Checking a proposed bound for six Majorana fermions with seven couplings

The γᵢ are Hermitian, with γᵢγⱼ + γⱼγᵢ = 2δᵢⱼ, and act on 8 states, of both fermion parities. A string is a Hermitian product such as iγ₁γ₂, and squares to 1. A bound on the lowest eigenvalue E₀ is claimed by adding the numbered lines. Is the proof sound, and is the claim true?
  (a) H = 2iγ₁γ₂ + 2γ₁γ₂γ₃γ₄ + 2γ₁γ₃γ₄γ₆ − 3γ₁γ₄γ₅γ₆ + 2γ₂γ₃γ₄γ₅ − γ₂γ₃γ₄γ₆ − 2γ₂γ₄γ₅γ₆
    (1) 2iγ₁γ₂ + 2γ₁γ₃γ₄γ₆ − 3γ₁γ₄γ₅γ₆ ≥ −√17, as these anticommute
    (2) 2γ₁γ₂γ₃γ₄ ≥ −2
    (3) 2γ₂γ₃γ₄γ₅ − γ₂γ₃γ₄γ₆ − 2γ₂γ₄γ₅γ₆ ≥ −3, as these anticommute
    Claim: E₀ ≥ −5 − √17
  (b) H = −2iγ₁γ₂ − 2γ₁γ₂γ₃γ₄ + 4γ₁γ₃γ₄γ₆ + 2γ₁γ₄γ₅γ₆ − 3γ₂γ₃γ₄γ₅ − 3γ₂γ₃γ₄γ₆ − 2γ₂γ₄γ₅γ₆
    (1) −2iγ₁γ₂ − 3γ₂γ₃γ₄γ₅ − 2γ₂γ₄γ₅γ₆ ≥ −√17, as these anticommute
    (2) −2γ₁γ₂γ₃γ₄ + 4γ₁γ₃γ₄γ₆ ≥ −2√5, as these anticommute
    (3) 2γ₁γ₄γ₅γ₆ ≥ −2
    Claim: E₀ ≥ −2 − 2√5 − √17
  (c) H = 3iγ₁γ₂ − 2γ₁γ₂γ₃γ₄ − 4γ₁γ₃γ₄γ₆ − γ₁γ₄γ₅γ₆ + 2γ₂γ₃γ₄γ₅ + 3γ₂γ₃γ₄γ₆ + 3γ₂γ₄γ₅γ₆
    (1) 3iγ₁γ₂ + 2γ₂γ₃γ₄γ₅ + 3γ₂γ₃γ₄γ₆ + 3γ₂γ₄γ₅γ₆ ≥ −√31, as these anticommute
    (2) −2γ₁γ₂γ₃γ₄ − 4γ₁γ₃γ₄γ₆ ≥ −2√5, as these anticommute
    (3) −γ₁γ₄γ₅γ₆ ≥ −1
    Claim: E₀ ≥ −1 − 2√5 − √31

Proved bounds are rounded outwards (lower ones down, upper ones up). Percentages come from the rounded numbers as printed.

(a) Line by line:
(1) (2iγ₁γ₂ + 2γ₁γ₃γ₄γ₆ − 3γ₁γ₄γ₅γ₆)² = 17, so the minimum is −√17.
(2) (2γ₁γ₂γ₃γ₄)² = 4, so the minimum is −2.
(3) (2γ₂γ₃γ₄γ₅ − γ₂γ₃γ₄γ₆ − 2γ₂γ₄γ₅γ₆)² = 9, so the minimum is −3.
The left sides add up to H. So the proof is sound, and E₀ ≥ −5 − √17 ≥ −9.1232.

For an upper bound, start from the uniform mixture with γ₁γ₂γ₃γ₄ = −1, γ₁γ₄γ₅γ₆ = 1. With c = cos θ and s = sin θ, U = exp(iθG/2) has U†PU = cP + i·sPG if P anticommutes with G. Apply U in turn for
  G = iγ₁γ₅, c₁ = 21/29, s₁ = −20/29
  G = iγ₁γ₂, c₂ = 12/13, s₂ = 5/13
  G = γ₂γ₄γ₅γ₆, c₃ = 12/13, s₃ = 5/13
  G = iγ₃γ₅, c₄ = 24/25, s₄ = −7/25
Only products of the fixed strings have nonzero means in the starting state, so ⟨iγ₁γ₂⟩ = −c₂s₃ = −60/169, ⟨γ₁γ₂γ₃γ₄⟩ = −c₁c₄ = −504/725, ⟨γ₁γ₃γ₄γ₆⟩ = c₂c₃s₄ = −1008/4225, ⟨γ₁γ₄γ₅γ₆⟩ = c₂c₃c₄ = 3456/4225, ⟨γ₂γ₃γ₄γ₅⟩ = s₁c₂c₃ = −2880/4901, ⟨γ₂γ₃γ₄γ₆⟩ = s₂s₄ = −7/65, ⟨γ₂γ₄γ₅γ₆⟩ = s₂c₄ = 24/65. This gives ⟨H⟩ = 2·(−60/169) + 2·(−504/725) + 2·(−1008/4225) − 3·(3456/4225) + 2·(−2880/4901) + 7/65 − 2·(24/65) ≤ −6.8375.

Hence −9.1232 ≤ E₀ ≤ −6.8375, a gap of 33% of the trial energy's depth below the spectrum's mean (at 0). Numerically (uncertified) E₀ ≈ −7.6390, so the lower bound has 65% of the slack.

(b) Line by line:
(1) (−2iγ₁γ₂ − 3γ₂γ₃γ₄γ₅ − 2γ₂γ₄γ₅γ₆)² = 17, so the minimum is −√17.
(2) (−2γ₁γ₂γ₃γ₄ + 4γ₁γ₃γ₄γ₆)² = 20, so the minimum is −2√5.
(3) (2γ₁γ₄γ₅γ₆)² = 4, so the minimum is −2.
The left sides add up to H − (−3γ₂γ₃γ₄γ₆), not to H. With the missing term bounded by its size, the argument proves only E₀ ≥ −√17 − 2√5 − 2 − 3 = −5 − 2√5 − √17 ≥ −13.5953, against the claimed −2 − 2√5 − √17 ≈ −10.5952.

For an upper bound, start from the uniform mixture with γ₂γ₃γ₄γ₅ = 1, γ₁γ₃γ₄γ₆ = −1. Apply U in turn for
  G = iγ₅γ₆, c₁ = 12/13, s₁ = 5/13
  G = iγ₃γ₅, c₂ = 15/17, s₂ = −8/17
  G = iγ₁γ₅, c₃ = 24/25, s₃ = 7/25
  G = γ₁γ₃γ₄γ₅, c₄ = 24/25, s₄ = 7/25
Then ⟨iγ₁γ₂⟩ = c₁c₃s₄ = 2016/8125, ⟨γ₁γ₂γ₃γ₄⟩ = c₁s₃c₄ = 2016/8125, ⟨γ₁γ₃γ₄γ₆⟩ = −c₁c₂c₃c₄ = −20736/27625, ⟨γ₁γ₄γ₅γ₆⟩ = c₁s₂c₄ = −2304/5525, ⟨γ₂γ₃γ₄γ₅⟩ = c₁c₃c₄ = 6912/8125, ⟨γ₂γ₃γ₄γ₆⟩ = s₁c₂ = 75/221, ⟨γ₂γ₄γ₅γ₆⟩ = −s₁s₂c₃ = 192/1105. This gives ⟨H⟩ = −2·(2016/8125) − 2·(2016/8125) + 4·(−20736/27625) + 2·(−2304/5525) − 3·(6912/8125) − 3·(75/221) − 2·(192/1105) ≤ −8.7467. That does not contradict the claim.

On any set of mutually anticommuting strings P, Σ⟨P⟩² ≤ 1, because the operator Σ⟨P⟩P has the mean Σ⟨P⟩² and squares to that same number. These inequalities can be added with weights. The weighted sets
  1 × {γ₁γ₂γ₃γ₄, γ₂γ₃γ₄γ₅, γ₂γ₃γ₄γ₆}
  4 × {γ₁γ₂γ₃γ₄, γ₁γ₃γ₄γ₆, γ₂γ₃γ₄γ₆}
  4 × {iγ₁γ₂, γ₁γ₃γ₄γ₆, γ₁γ₄γ₅γ₆}
  5 × {iγ₁γ₂, γ₂γ₃γ₄γ₅, γ₂γ₃γ₄γ₆, γ₂γ₄γ₅γ₆}
add up to 9⟨iγ₁γ₂⟩² + 5⟨γ₁γ₂γ₃γ₄⟩² + 8⟨γ₁γ₃γ₄γ₆⟩² + 4⟨γ₁γ₄γ₅γ₆⟩² + 6⟨γ₂γ₃γ₄γ₅⟩² + 10⟨γ₂γ₃γ₄γ₆⟩² + 5⟨γ₂γ₄γ₅γ₆⟩² ≤ 14. By Cauchy–Schwarz, with each squared coupling divided by its coefficient in that sum,
  ⟨H⟩² ≤ 14·(4/9 + 4/5 + 16/8 + 4/4 + 9/6 + 9/10 + 4/5) = 938/9,
so E₀ ≥ −10.2090. The claim is true, though its proof was not sound.

Hence −10.2090 ≤ E₀ ≤ −8.7467, a gap of 17% of the trial energy's depth below the spectrum's mean (at 0). Numerically E₀ ≈ −9.2856, so the lower bound has 63% of the slack.

(c) Line by line:
(1) (3iγ₁γ₂ + 2γ₂γ₃γ₄γ₅ + 3γ₂γ₃γ₄γ₆ + 3γ₂γ₄γ₅γ₆)² = 31, so the minimum is −√31.
(2) (−2γ₁γ₂γ₃γ₄ − 4γ₁γ₃γ₄γ₆)² = 20, so the minimum is −2√5.
(3) (−γ₁γ₄γ₅γ₆)² = 1, so the minimum is −1.
The left sides add up to H. So the proof is sound, and E₀ ≥ −1 − 2√5 − √31 ≥ −11.0400.

For an upper bound, start from the uniform mixture with γ₁γ₃γ₄γ₆ = 1, γ₂γ₄γ₅γ₆ = −1. Apply U in turn for
  G = γ₂γ₃γ₄γ₆, c₁ = 12/13, s₁ = 5/13
  G = iγ₃γ₆, c₂ = 4/5, s₂ = −3/5
  G = iγ₁γ₂, c₃ = 24/25, s₃ = −7/25
  G = iγ₂γ₆, c₄ = 24/25, s₄ = −7/25
Then ⟨iγ₁γ₂⟩ = −s₁c₄ = −24/65, ⟨γ₁γ₂γ₃γ₄⟩ = −c₁c₃s₄ = 2016/8125, ⟨γ₁γ₃γ₄γ₆⟩ = c₁c₃c₄ = 6912/8125, ⟨γ₁γ₄γ₅γ₆⟩ = c₁c₂s₃c₄ = −8064/40625, ⟨γ₂γ₃γ₄γ₅⟩ = c₁s₂c₃c₄ = −20736/40625, ⟨γ₂γ₃γ₄γ₆⟩ = c₁s₃ = −84/325, ⟨γ₂γ₄γ₅γ₆⟩ = −c₁c₂c₃ = −1152/1625. This gives ⟨H⟩ = 3·(−24/65) − 2·(2016/8125) − 4·(6912/8125) + 8064/40625 + 2·(−20736/40625) + 3·(−84/325) + 3·(−1152/1625) ≤ −8.7312.

Hence −11.0400 ≤ E₀ ≤ −8.7312, a gap of 26% of the trial energy's depth below the spectrum's mean (at 0). Numerically E₀ ≈ −9.3719, so the lower bound has 72% of the slack.